Consistent marginals for the spin-(½, 1) Heisenberg chain with four-spin exchange

Each cell n ∈ ℤ has spins aₙ and bₙ of lengths ½ and 1 (ħ = 1), and

H = Σₙ [aₙ·bₙ + bₙ·aₙ₊₁ − 0.25 [(aₙ·bₙ)(aₙ₊₁·bₙ₊₁) + (bₙ·aₙ₊₁)(bₙ₊₁·aₙ₊₂)]].

Bound the ground-state energy per cell, e, by requiring a cluster's density matrix to look translation invariant.

Gaps and percentages come from the printed, rounded numbers, unless stated otherwise.

On the consecutive sites b₁, a₂, b₂, a₃, b₃ (written b₁…b₃), sharing each term equally among its copies gives

K = (1/2) (a₂·b₂ + a₃·b₃ + b₁·a₂ + b₂·a₃) − (1/4) [(a₂·b₂)(a₃·b₃) + (b₁·a₂)(b₂·a₃)],

whose translates add up to H. The lowest sectors of K begin at −1.335 for total spin 0 (4 multiplets), −1.580 for 1 (9) and −1.775051 for 2 (8). So e ≥ −1.77506 (bounds are verified and rounded outwards). Averaged over translations, the true state has the same reduced density matrix (marginal) on b₁a₂b₂ and b₂a₃b₃, and minimizing ⟨K⟩ under that condition raises the bound to −1.76925. To see what matters, each row below requires one more operator to have the same mean on all its copies in the cluster. Each was picked for its gain and simplicity, from up to 13 tried at that step.

operator | copies' means in the previous optimal density matrix | e ≥ | part of the full gain so far | lost if only this row is dropped (from unrounded values)
aₙ·bₙ | −0.709, −0.759 | −1.77314 | 33% | 9%
{bₙ·bₙ₊₁, bₙ₊₁·aₙ₊₁} (anticommutator) | −1.438, −1.377 | −1.77114 | 67% | 3%
bₙ·bₙ₊₁ | 0.908, 0.929 | −1.76942 | 97% | under 0.1%
{aₙ₊₁·bₙ, bₙ·bₙ₊₁} (anticommutator) | −1.402, −1.406 | −1.76925 | 100% | 3%

The multipliers of these conditions add terms that cancel between translates. Rounded, they give the certificate

K′ = 0.55 a₂·b₂ + 0.45 a₃·b₃ + 0.5 b₁·a₂ + 0.5 b₂·a₃ − 0.25 (a₂·b₂)(a₃·b₃) − 0.25 (b₁·a₂)(b₂·a₃) − 0.05 {b₁·b₂, b₂·a₂} + 0.05 {b₂·b₃, b₃·a₃} + 0.05 {a₂·b₁, b₁·b₂} − 0.05 {a₃·b₂, b₂·b₃}.

The multiplier of bₙ·bₙ₊₁ rounds to zero. The lowest sectors of K′ begin at −1.512 for total spin 0, −1.615 for 1 and −1.76964 for 2. So e ≥ −1.76964. The last row's −1.76925 uses the multipliers before rounding, in a separate certificate.

Matrix-product states of bond dimension χ give e ≤ −1.719 (χ = 2), −1.7347 (χ = 4), −1.73524 (χ = 8) and −1.73525 (χ = 16 to 32). The best product state found has −1.12500, so the correlation energy is about 0.61025. The table's three lower bounds impose no condition, equal means for the terms of H, and equal marginals. The gap from the third to −1.73525 is given relative to the correlation energy.

best cluster tried of each length | states | no condition | terms of H | marginals | gap | time
b₁…b₃ | 108 | −1.77506 | −1.7731 | −1.76925 | 5.6% | 0.06 s
a₁…b₃ | 216 | −1.863 | −1.773 | −1.753 | 2.9% | 0.09 s
b₁…b₄ | 648 | −1.760 | −1.749 | −1.7391 | 0.63% | 0.2 s
a₁…b₄ | 1296 | −1.826 | −1.748 | −1.7390 | 0.61% | 0.3 s
b₁…b₅ | 3888 | −1.753 | −1.7423 | −1.73623 | 0.16% | 5 s

Hence −1.73623 ≤ e ≤ −1.73525. The lower bound comes from the marginals on b₁…b₅, by a separate certificate that is not printed. On b₁…b₅, operators outside H close 86% of the gap left at −1.7423.

uncertified mean | optimum on 5 spins | on 9 | trial state
aₙ·bₙ | −0.736 | −0.725 | −0.725
bₙ·aₙ₊₁ | −0.736 | −0.725 | −0.725
(aₙ·bₙ)(aₙ₊₁·bₙ₊₁) | 0.596 | 0.572 | 0.571
(bₙ·aₙ₊₁)(bₙ₊₁·aₙ₊₂) | 0.596 | 0.572 | 0.571
{bₙ·bₙ₊₁, bₙ₊₁·aₙ₊₁} | −1.407 | −1.333 | −1.328
bₙ·bₙ₊₁ | 0.922 | 0.861 | 0.857
{aₙ₊₁·bₙ, bₙ·bₙ₊₁} | −1.407 | −1.333 | −1.328

With coefficient g on O = (aₙ·bₙ)(aₙ₊₁·bₙ₊₁) + (bₙ·aₙ₊₁)(bₙ₊₁·aₙ₊₂), equal marginals within a₁…b₄ and freshly optimized trial states with χ ≤ 16 give:

g | e ≥ | e ≤ | product state | gap | ⟨O⟩ at the optimum | in the trial state
−0.125 | −1.5962 | −1.5934 | −1.0625 | 0.53% | 1.133 | 1.126
−0.25 | −1.7390 | −1.73525 | −1.12500 | 0.61% | 1.151 | 1.143
−0.375 | −1.8837 | −1.8788 | −1.1875 | 0.71% | 1.164 | 1.155
−0.5 | −2.0299 | −2.0238 | −1.2500 | 0.79% | 1.175 | 1.164
−0.75 | −2.3256 | −2.3164 | −1.3750 | 0.98% | 1.190 | 1.177